¹¹²Sn in the d5/2–g7/2–s1/2–d3/2–h11/2 shell model with a surface delta force

¹¹²Sn is modelled as twelve neutrons outside an inert ¹⁰⁰Sn core, in the finite basis of the orbits 1d5/2, 0g7/2, 2s1/2, 1d3/2 and 0h11/2 at ε = 0, 0.2, 2.4, 2.6 and 3 MeV. They interact only through the surface delta force −4πA δ(Ω₁₂), with all radial integrals set to 1 and A = 0.25 MeV. Bound the ground-state energy E, the lowest of 1.2×10⁷ levels.

Bounds are rounded outwards (lower ones down, upper ones up). Gaps come from the printed numbers, and each set of other percentages is rounded to sum to 100%, counting any unlisted rest.

Some diagonal elements of the interaction V, in MeV:
d5/2–d5/2, J = 0, 2, 4: −0.75, −0.17, −0.07
d5/2–g7/2, J = 1…6: 0, −0.06, 0, −0.13, 0, −0.35
d5/2–s1/2, J = 2, 3: −0.30, 0
g7/2–g7/2, J = 0, 2, 4, 6: −1.00, −0.24, −0.12, −0.06
g7/2–s1/2, J = 3, 4: 0, −0.22
s1/2–s1/2, J = 0: −0.25
Between J = 0 pairs in d5/2, g7/2, s1/2, d3/2, h11/2, V ≈ [−0.75, −0.87, −0.43, −0.61, −1.06; −0.87, −1.00, −0.50, −0.71, −1.22; −0.43, −0.50, −0.25, −0.35, −0.61; −0.61, −0.71, −0.35, −0.50, −0.87; −1.06, −1.22, −0.61, −0.87, −1.50].

Average over all determinants of (d5/2)⁶ (g7/2)⁶. Pair counts times means of the unrounded V are 15·(−0.150) for d5/2–d5/2, 36·(−0.125) for d5/2–g7/2 and 15·(−0.143) for g7/2–g7/2. With Σε = 1.2, this centroid gives E ≤ −7.69.

H is the sum over 66 pairs of V + (ε₁ + ε₂)/11, whose lowest eigenvalues are at least −3.716 (J = 0⁺), −1.773 (J = 2⁺), −0.972 (J = 4⁺) and −0.446 (J = 6⁺). So E ≥ 66·(−3.716) ≥ −245.26. By Yang's bound one pair state holds at most 12·22/(2·32) = 33/8 pairs, so filling the multiplets gives E ≥ (33/8)·(−3.716) + (165/8)·(−1.773) + (297/8)·(−0.972) + (33/8)·(−0.446) ≥ −89.83.

Minimizing ⟨H⟩ over two-body density matrices that obey necessary conditions gives a lower bound. Coupled to good angular momentum, the matrix has 160 entries. D, Q and G require ⟨O†O⟩ ≥ 0 for O = aa, a†a† and a†a, and T1 and T2 require ⟨O†O + OO†⟩ ≥ 0 for a†a†a† and a†a†a, in blocks labelled by the rank and parity of O. Where a row's optimum clearly violates a block not yet imposed, one is named.
conditions | blocks, largest size | E ≥ | gap | violated eigenvalue | time
D | 17, 9 | −245.23 | 5868% | G(1⁺): −4.3 | 50 ms
DQ | 34, 9 | −245.23 | 5868% | G(1⁺): −4.3 | 0.1 s
DG | 37, 14 | −12.35 | 17% | Q(0⁺): −0.12 | 0.2 s
DQG | 54, 14 | −12.34 | 17% | T2(7/2⁺): −0.064 | 0.3 s
+T1 | 81, 37 | −12.33 | 17% | T2(7/2⁺): −0.042 | 2 s
+T2 | 112, 118 | −11.89 | 5.5% | – | 18 s
From above, Hartree–Fock (0.2 s) gives −8.11 and seniority 0 (91 states, 0.1 s) gives −11.67. So −11.89 ≤ E ≤ −11.67 MeV, with the lower bound from the +T2 row, whose own certificate isn't printed. Gaps to that upper bound are shares of 3.98 MeV, the trial state's gain below the centroid, and include that state's own error.

In the trial state, the DQG certificate's squares make up its gap of 0.67 MeV (D 64%, G 35%, Q 1%). Of its 20 G blocks, these matter most. Listed, from unrounded values, are the lowest eigenvalue at the DQ optimum, the MeV lost if the block is dropped, its squares' value in the trial state, and the main transitions in its leading square.
block | eigenvalue | loss | value | transitions
(1⁺) | −4.33 | 7.6 | 0.01 | 62% h11/2→h11/2, 19% d5/2→d5/2, 5% g7/2→d5/2
(3⁺) | −4.33 | 2.9 | 0.02 | 30% h11/2→h11/2, 19% s1/2→g7/2, 10% d5/2→d5/2
(3⁻) | −3.77 | 0.34 | 0.08 | 65% h11/2→d5/2, 26% h11/2→g7/2, 6% d5/2→h11/2
(5⁺) | −4.33 | 0.31 | 0.003 | 72% h11/2→h11/2, 8% g7/2→d5/2, 7% d5/2→d5/2
(2⁻) | −3.74 | 0.26 | 0.04 | 91% h11/2→g7/2, 9% g7/2→h11/2
(2⁺) | −4.29 | 0.13 | 0.02 | 22% d3/2→d5/2, 18% g7/2→d5/2, 15% d5/2→g7/2
(4⁻) | −3.77 | 0.12 | 0.02 | 29% h11/2→d5/2, 27% h11/2→d3/2, 21% h11/2→g7/2
(5⁻) | −3.77 | 0.093 | 0.02 | 39% h11/2→g7/2, 15% h11/2→s1/2, 13% h11/2→d3/2

The orbits' occupations (uncertified), and the number of pairs in the fullest J = 0 state, with I the total spin:
optimum | d5/2 | g7/2 | s1/2 | d3/2 | h11/2 | pairs | ⟨I²⟩
DQ | 2.60 | 3.40 | 0.69 | 1.36 | 3.95 | 66.00 | −2230.6
DQG | 4.80 | 5.72 | 0.23 | 0.39 | 0.87 | 2.52 | 0.0
+T1 | 4.77 | 5.74 | 0.23 | 0.40 | 0.86 | 2.54 | 0.0
+T2 | 4.76 | 5.80 | 0.21 | 0.38 | 0.84 | 2.54 | 0.9
Hartree–Fock | 5.53 | 6.42 | 0.02 | 0.03 | 0 | 0.88 | 21.6
seniority 0 | 4.66 | 5.81 | 0.23 | 0.40 | 0.91 | 2.66 | 0

With ⟨H⟩ ≤ −11.67 added, the last rung proves that the lowest state has, on average, 3.98 to 5.39 nucleons in d5/2, 5.07 to 6.62 in g7/2, 0.02 to 0.57 in s1/2, 0.10 to 0.80 in d3/2 and 0.38 to 1.45 in h11/2. So d5/2 holds at least 0.61 fewer than the 6 of simple filling.